Rydberg blockade on a 21-site patch of the square lattice, at detuning Δ = 2

21 atoms sit on a square grid of spacing 1 (dots are empty):
  1  .  2  3  4
  5  6  7  8  .
  9 10 11 12 13
  . 14 15 16 17
 18 19 20  . 21
A radius of 1.6 blockades 52 pairs. No such pair may be doubly excited. In units of half the Rabi frequency, H = −Σ σˣᵢ − Δk on the allowed configurations, where k counts excited atoms and Δ = 2. Bound the lowest energy E₀.

Bounds, including those on Hψ/ψ, ⟨k⟩ and the cliques' levels, are rounded outwards (lower ones down, upper ones up). Widths come from the printed bounds.

Keeping the blockade only inside the cliques {1}, {2,3,7,8}, {4}, {5,6,9,10}, {11}, {12,13,16,17}, {14,15,19,20}, {18}, {21} enlarges the space, which can only lower the energy. Each clique is then a superatom whose drive grows as √size, with lowest level −(2 + √(4 + 4×4))/2 > −3.237 and −(2 + √(4 + 4×1))/2 > −2.415, so E₀ ≥ −4×3.237 − 5×2.415 = −25.023.

Off-diagonal elements are ≤ 0, so E₀ ≥ min Hψ/ψ for any ψ > 0 (Barta). The N(k) configurations with k excitations leave at most F(k) atoms free to be excited. Take ψ = 1.21ᵏ. Then Hψ/ψ (last column) is lowest for an excited set that leaves the most free:
k | N | such a set | its free atoms | F | −k/1.21 − 2k − 1.21F ≥
0 | 1 | {} | {1…21} | 21 | −25.41
1 | 21 | {1} | {2,3,4,7…21} | 18 | −24.61
2 | 158 | {1,4} | {2,7,9…21} | 15 | −23.81
3 | 550 | {1,2,4} | {9…21} | 13 | −24.21
4 | 952 | {1,2,4,9} | {11,12,13,15…21} | 10 | −23.41
5 | 847 | {1,2,4,9,18} | {11,12,13,15,16,17,20,21} | 8 | −23.82
6 | 430 | {1,2,4,9,13,21} | {11,15,18,19,20} | 5 | −23.01
7 | 126 | {1,2,4,9,11,13,21} | {18,19,20} | 3 | −23.42
8 | 19 | {1,2,4,9,11,13,18,20} | {21} | 1 | −23.83
9 | 1 | {1,2,4,9,11,13,18,20,21} | {} | 0 | −25.44
So this ψ gives E₀ ≥ −25.44. From above, ψ = 3.3ᵏ weights the rows by N×10.89ᵏ, mostly k = 5 (1.4%), k = 6 (7.9%), k = 7 (25.3%), k = 8 (41.5%) and k = 9 (23.8%). The unrounded weights give ⟨k⟩ ≥ 7.777, so E₀ ≤ −(2 + 2/3.3)⟨k⟩ ≤ −20.26.

Now let ψ be any function of k. Barta gives E₀ ≥ −23.53 if every ratio r(k) = ψ(k+1)/ψ(k) has F(k)r(k) ≤ 23.53 − 2k − k/r(k−1). Rounding each down:
  r(0) = 23.53/21 → 1.12
  r(1) = (23.53 − 2 − 1/1.12)/18 → 1.146
  r(2) = (23.53 − 4 − 2/1.146)/15 → 1.185
  r(3) = (23.53 − 6 − 3/1.185)/13 → 1.153
  r(4) = (23.53 − 8 − 4/1.153)/10 → 1.206
  r(5) = (23.53 − 10 − 5/1.206)/8 → 1.173
  r(6) = (23.53 − 12 − 6/1.173)/5 → 1.282
  r(7) = (23.53 − 14 − 7/1.282)/3 → 1.356
  r(8) = (23.53 − 16 − 8/1.356)/1 → 1.63
and finally 23.53 − 18 − 9/1.63 ≈ 0.0085 ≥ 0. This is a tridiagonal eigenproblem with squared off-diagonals (k+1)F(k) = 21, 36, 45, 52, 50, 48, 35, 24, 9. Rayleigh's upper bound replaces F(k) by its mean (k+1)N(k+1)/N(k), giving 21, 2²×158/21 ≈ 30.1, 3²×550/158 ≈ 31.3, 4²×952/550 ≈ 27.7, 5²×847/952 ≈ 22.2, 6²×430/847 ≈ 18.3, 7²×126/430 ≈ 14.4, 8²×19/126 ≈ 9.65, 9²×1/19 ≈ 4.26.

Or each excited atom brings its own factor:
atoms | neighbours | factor | true occupation ≈
1, 4, 18, 21 | 1: {5,6} | 2.03 | 0.85
2, 9, 13, 20 | 2: {3,6,7,8} | 1.95 | 0.84
3, 5, 17, 19 | 3: {2,4,7,8} | 0.33 | 0.003
6, 8, 14, 16 | 6: {1,2,5,7,9,10,11} | 0.28 | <0.0001
7, 10, 12, 15 | 7: {2,3,6,8,10,11,12} | 0.56 | 0.004
11 | 11: {6,7,8,10,12,14,15,16} | 1.9 | 0.82
Of the 3105 configurations, none is worse than the first of these three:
  {3,5,11,17,19} excited, none free: −10 − 4/0.33 − 1/1.9 ≥ −22.648
  {2,4,5,11,17,19} excited, none free: −12 − 1/1.95 − 1/2.03 − 3/0.33 − 1/1.9 ≥ −22.623
  {4,5,7,15,17,18} excited, none free: −12 − 2/2.03 − 2/0.33 − 2/0.56 ≥ −22.618
So E₀ ≥ −22.648, against −25.44 with one factor.

Barta's and Rayleigh's bounds, each optimized separately, with parameters counted after symmetry and widths relative to the 3.7978 that driving provably gains below −18:
  ψ(k), from the two tridiagonal eigenvalues (9 parameters): [−23.5276, −20.3051], 85%
  a factor per excited atom (6 parameters): [−22.5396, −21.7939], 20%
  × a function of k (14 parameters): [−22.0796, −21.7947], 7.5%
  × a factor per free atom (19 parameters, 0.1 s): [−21.8207, −21.7977], 0.61%
  × pair factors at distance 2 in the blockade graph (36 parameters, 0.7 s): [−21.8059, −21.7977], 0.22%
  eigenvector (all 3105 configurations): [−21.7979, −21.7978]

Eigenvectors also give E₀ ≥ −19.9383 at Δ = 1.75 and −23.7195 at 2.25. By concavity in Δ, the ground state's ⟨k⟩ lies between 4(21.7978 − 19.9383) = 7.438 and 4(23.7195 − 21.7978) = 7.6868.